Particular solutions in a convex triangle

The vertices are A(0, 0), B(5, 3) and C(2, 3), anticlockwise. Enclose the lowest eigenvalues of the continuum −∇² with hard walls.

Bounds are rounded outwards (lower ones down, upper ones up), and the relative error ε is rounded up.

In polar coordinates about a corner, with θ = 0 on the next side and continuous across the polygon, write [ν] = J_ν(2.69r) sin νθ. If ν is a multiple of 180°/angle, this vanishes on both adjacent sides. The sum u of the terms below solves −∇²u = 2.69²u exactly, and is fitted to be small on the walls. Every fit starts from an accurate finite-element estimate of the level.

corner | angle | terms | r, θ at (2.4, 2.2) | value there
A | 25.35° | none | 3.256, 11.5° | 0
B | 30.96° | none | 2.720, 17.1° | 0
C | 123.69° | 1.94[1.455] + 0.14[2.911] + 0.77[4.366] + 0.04[5.821] − 0.18[7.276] | 0.8944, 60.3° | 0.998

side | u at its midpoint, corner by corner | proved bound on its size along the side
AB | 0.0080 | 0.019
BC | 0 | 7.9×10⁻¹⁴⁰
CA | 0 | 7.9×10⁻¹⁴⁰

On the disc of radius 0.65 about (2.4, 2.2), the angular mean of u is 0.998 J₀(2.69r), whose square integrates to 0.998²π×0.65²(J₀² + J₁²), with J₀ = 0.370 and J₁ = 0.580 at the rim. So ‖u‖ ≥ 0.791. Then ε = (wall maximum)√area/‖u‖ ≤ 0.019√4.5/0.791 ≤ 0.051, and Moler–Payne puts a level between 2.69²/(1 ± ε), in [6.88, 7.63]. It is λ₁, since finite elements prove λ₂ ≥ 11.9. Longer sums, with the wavenumber refitted, give:

terms | relative error ε | lower | upper | time
8 | 0.026 | 7.06 | 7.45 | 60 ms
16 | 0.00022 | 7.2467 | 7.2500 | 0.1 s
24 | 1.4×10⁻⁶ | 7.248337 | 7.248359 | 0.1 s
32 | 1.6×10⁻⁸ | 7.24834778 | 7.24834802 | 0.2 s

With one corner left out and all 24 terms placed at the others, ε is 0.16 without C (ν = 1.455), 2.4×10⁻⁷ without A (ν = 7.102) and 2.1×10⁻⁷ without B (ν = 5.813).

Higher levels are enclosed in the same way, and numbered by finite-element bounds on their neighbours.

level | the one before ≤ | the next ≥ | ε, 32 terms | enclosure
2 | 7.25 | 16.4 | 1.8×10⁻⁸ | 12.1109940 to 12.1109945
3 | 12.2 | 21.5 | 8.0×10⁻⁸ | 16.6621010 to 16.6621038
4 | 16.7 | 23.5 | 5.3×10⁻⁷ | 21.895513 to 21.895537